Klein–Gordon levels of a spinless particle in the soft-core Coulomb potential, from both sides

In the continuum in three dimensions (ħ = c = 1, unit mass), (E − V)²ψ = (1 − ∇²)ψ with V = −1.2/√(r² + 0.25). Bound the lowest positive E for ℓ = 0, ℓ = 1 and ℓ = 2. Errors are relative to the binding energy 1 − E.

Bounds are rounded outwards (lower ones down, upper ones up). Errors come from the printed numbers.

In each sector, and for any φ(r), completing a square gives 1 − ∇² ≥ M = 1 + φ′ + (2ℓ + 2)φ/r − φ². A solution needs (E − V)² ≥ M somewhere, and V ≤ 0, so E ≥ inf L with L = V + √M. From above, a trial energy E < 1 is at or above the level once ⟨(E − V)²⟩ ≥ 1 + ⟨p²⟩ in some state, so any reduced radial function u gives E ≤ ⟨V⟩ + √(1 + ⟨p²⟩ − ⟨V²⟩ + ⟨V⟩²). From a simple start, and with coefficients from convex optimization, each step adds the term that does best and can be rounded and proved in interval arithmetic, with near ties going to the shorter formula. A few of the others, picked by rank, are compared with it, using unrounded and uncertified optima. The tables give L at a few radii, the lower bound's error, and the time to round and prove it. Errors are measured from the middle of a validated node count's interval.

Take ℓ = 0.
1. With φ = 0.96, M = 1.92/r + 0.0784 and L ≥ 0.273, tightest at r ≈ 0.58 and ∞.
2. Adding r e^(−r) removes 54% of the error. That gain would be about as large with r/(1 + r²) and 13% with 1/(0.5 + r). With φ = 0.6 + 1.1r e^(−r), M = 1.2/r + 0.64 + 3.3e^(−r) − 2.42r e^(−r) − 1.21r²e^(−2r) and L ≥ 0.338, tightest at r ≈ 0.70.
3. Adding r/√(0.25 + r²) removes 84% of the error. That gain would be 89% as large with r/(0.01 + r²) and 54% with 1/(0.1 + r). With φ = 0.06 + 0.47r e^(−r) + 0.861r/√(0.25 + r²), φ′ + 2φ/r = 0.12/r + 0.47(3 − r)e^(−r) + 1.722(3 + 8r²)/(1 + 4r²)^(3/2) and L ≥ 0.3846, tightest at r ≈ 0.43 and 1.7.
4. Adding 1/(2 + r) removes 76% of the error. That gain would be 94% as large with r/(5 + r) and 41% with r e^(−2r). With φ = −0.28 + 0.1r e^(−r) + 1.184r/√(0.25 + r²) + 0.562/(2 + r), φ′ + 2φ/r = −0.56/r + 0.1(3 − r)e^(−r) + 2.368(3 + 8r²)/(1 + 4r²)^(3/2) + 0.562(4 + r)/(r(2 + r)²) and L ≥ 0.3913, tightest at r ≈ 0.65 and 1.9.
A node count gives 0.393446 < E < 0.393447.
step | L(0.2) | L(0.54) | L(1.1) | L(2) | L(4) | error | time
1 | 0.883 | 0.276 | 0.357 | 0.437 | 0.450 | 20% | 30 ms
2 | 0.757 | 0.345 | 0.341 | 0.389 | 0.606 | 9.1% | 50 ms
3 | 0.4259 | 0.3871 | 0.3930 | 0.3864 | 0.4451 | 1.5% | 0.1 s
4 | 0.4125 | 0.3920 | 0.3929 | 0.3914 | 0.4020 | 0.35% | 0.3 s
u = r e^(−0.97r) has ⟨p²⟩ = 0.9409, ⟨V⟩ ≈ −0.92044 and ⟨V²⟩ ≈ 1.04878, so the root is about 1.31884 and E ≤ 0.3984 (0.82%). u = r e^(−1.06√(r² + 0.16)) has ⟨p²⟩ ≈ 0.968606, ⟨V⟩ ≈ −0.940057 and ⟨V²⟩ ≈ 1.073712, so the root is about 1.333642 and E ≤ 0.39359 (0.024%). The Schrödinger level, near 0.5155 with its rest mass, is too high by about 20%.

Take ℓ = 1. As V ≥ −1.2/r, N = ½ + √(2.25 − 1.44) ≈ 1.40000 gives E ≥ N/√(N² + 1.44) ≥ 0.759 (18%).
1. With φ = 0.69, M = 2.76/r + 0.5239 and L ≥ 0.718, tightest at r ≈ 0.71 and ∞.
2. Adding r/(2 + r) removes 97% of the error. That gain would be 99.7% as large with r/(1 + r²). With φ = 0.92 − 0.335r/(2 + r), M = 3.68/r + 0.1536 − 1.675/(2 + r) + 0.6164r/(2 + r) + 0.335r/(2 + r)² − 0.112225r²/(2 + r)² and L ≥ 0.7943, tightest at r ≈ 1.4 and 4.5.
3. Adding r/(1 + r²) removes 42% of the error. That gain would be 80% as large with r/√(0.25 + r²). With φ = 0.74 − 0.136r/(2 + r) + 0.193r/(1 + r²), M = 2.96/r + 0.4524 − 0.68/(2 + r) + 0.20128r/(2 + r) + 0.965/(1 + r²) − 0.28564r/(1 + r²) + 0.136r/(2 + r)² − 0.018496r²/(2 + r)² + 0.052496r²/((2 + r)(1 + r²)) − 0.423249r²/(1 + r²)² and L ≥ 0.7952, tightest at r ≈ 6.2.
A node count gives 0.796437 < E < 0.796438.
step | L(0.8) | L(1.7) | L(3.1) | L(5) | L(8) | error | time
1 | 0.721 | 0.788 | 0.807 | 0.798 | 0.782 | 39% | 20 ms
2 | 0.8152 | 0.7948 | 0.7949 | 0.7944 | 0.7959 | 1.1% | 70 ms
3 | 0.8101 | 0.7953 | 0.7953 | 0.7952 | 0.7952 | 0.61% | 0.2 s
u = r² e^(−0.71r) has ⟨p²⟩ = 0.5041, ⟨V⟩ ≈ −0.411801 and ⟨V²⟩ ≈ 0.213032, so the root is about 1.208573 and E ≤ 0.79678 (0.17%). u = r^1.91 e^(−0.672r) has ⟨p²⟩ ≈ 0.495500, ⟨V⟩ ≈ −0.407835 and ⟨V²⟩ ≈ 0.211115, so the root is about 1.204456 and E ≤ 0.79663 (0.095%).

Take ℓ = 2. As V ≥ −1.2/r, N = ½ + √(6.25 − 1.44) ≈ 2.69317 gives E ≥ N/√(N² + 1.44) ≥ 0.9134 (1.3%).
1. With φ = 0.51, M = 3.06/r + 0.7399 and L ≥ 0.8601, tightest at r ≈ 0.76 and ∞.
2. Adding r/(1 + r) removes 99.8% of the error. That gain would be about as large with r/(1 + r²). With φ = 0.74 − 0.3393r/(1 + r), M = 4.44/r + 0.4524 − 2.3751/(1 + r) + 0.502164r/(1 + r) + 0.3393r/(1 + r)² − 0.11512449r²/(1 + r)² and L ≥ 0.914436, tightest at r ≈ 7.3.
3. Adding r/(1 + r²) removes 95% of the error. That gain would be 86% as large with e^(−0.5r). With φ = 0.52 − 0.115486r/(1 + r) + 0.172r/(1 + r²), φ′ + 6φ/r = 3.12/r − 0.115486(7 + 6r)/(1 + r)² + 0.172(7 + 5r²)/(1 + r²)² and L ≥ 0.9145286, tightest at r ≈ 6.3 and 25.
A node count gives 0.91453307 < E < 0.91453308.
step | L(2) | L(4.7) | L(7.4) | L(11) | L(20) | error | time
1 | 0.9245 | 0.9255 | 0.9122 | 0.9000 | 0.8850 | 64% | 30 ms
2 | 0.914480 | 0.914562 | 0.914437 | 0.914550 | 0.914964 | 0.11% | 90 ms
3 | 0.9145799 | 0.9145308 | 0.9145290 | 0.9145293 | 0.9145287 | 0.0052% | 0.2 s
u = r³ e^(−0.44r) has ⟨p²⟩ = 0.1936, ⟨V⟩ ≈ −0.175166 and ⟨V²⟩ ≈ 0.036606, so the root is about 1.089806 and E ≤ 0.91464 (0.13%). u = r^2.78 e^(−0.411r) has ⟨p²⟩ ≈ 0.19694658, ⟨V⟩ ≈ −0.17651076 and ⟨V²⟩ ≈ 0.03772036, so the root is about 1.09104641 and E ≤ 0.9145357 (0.0031%).

Without the node counts, the best bounds above put the steps from one of these levels to the next between 0.4016 and 0.4054, and between 0.1178 and 0.1194.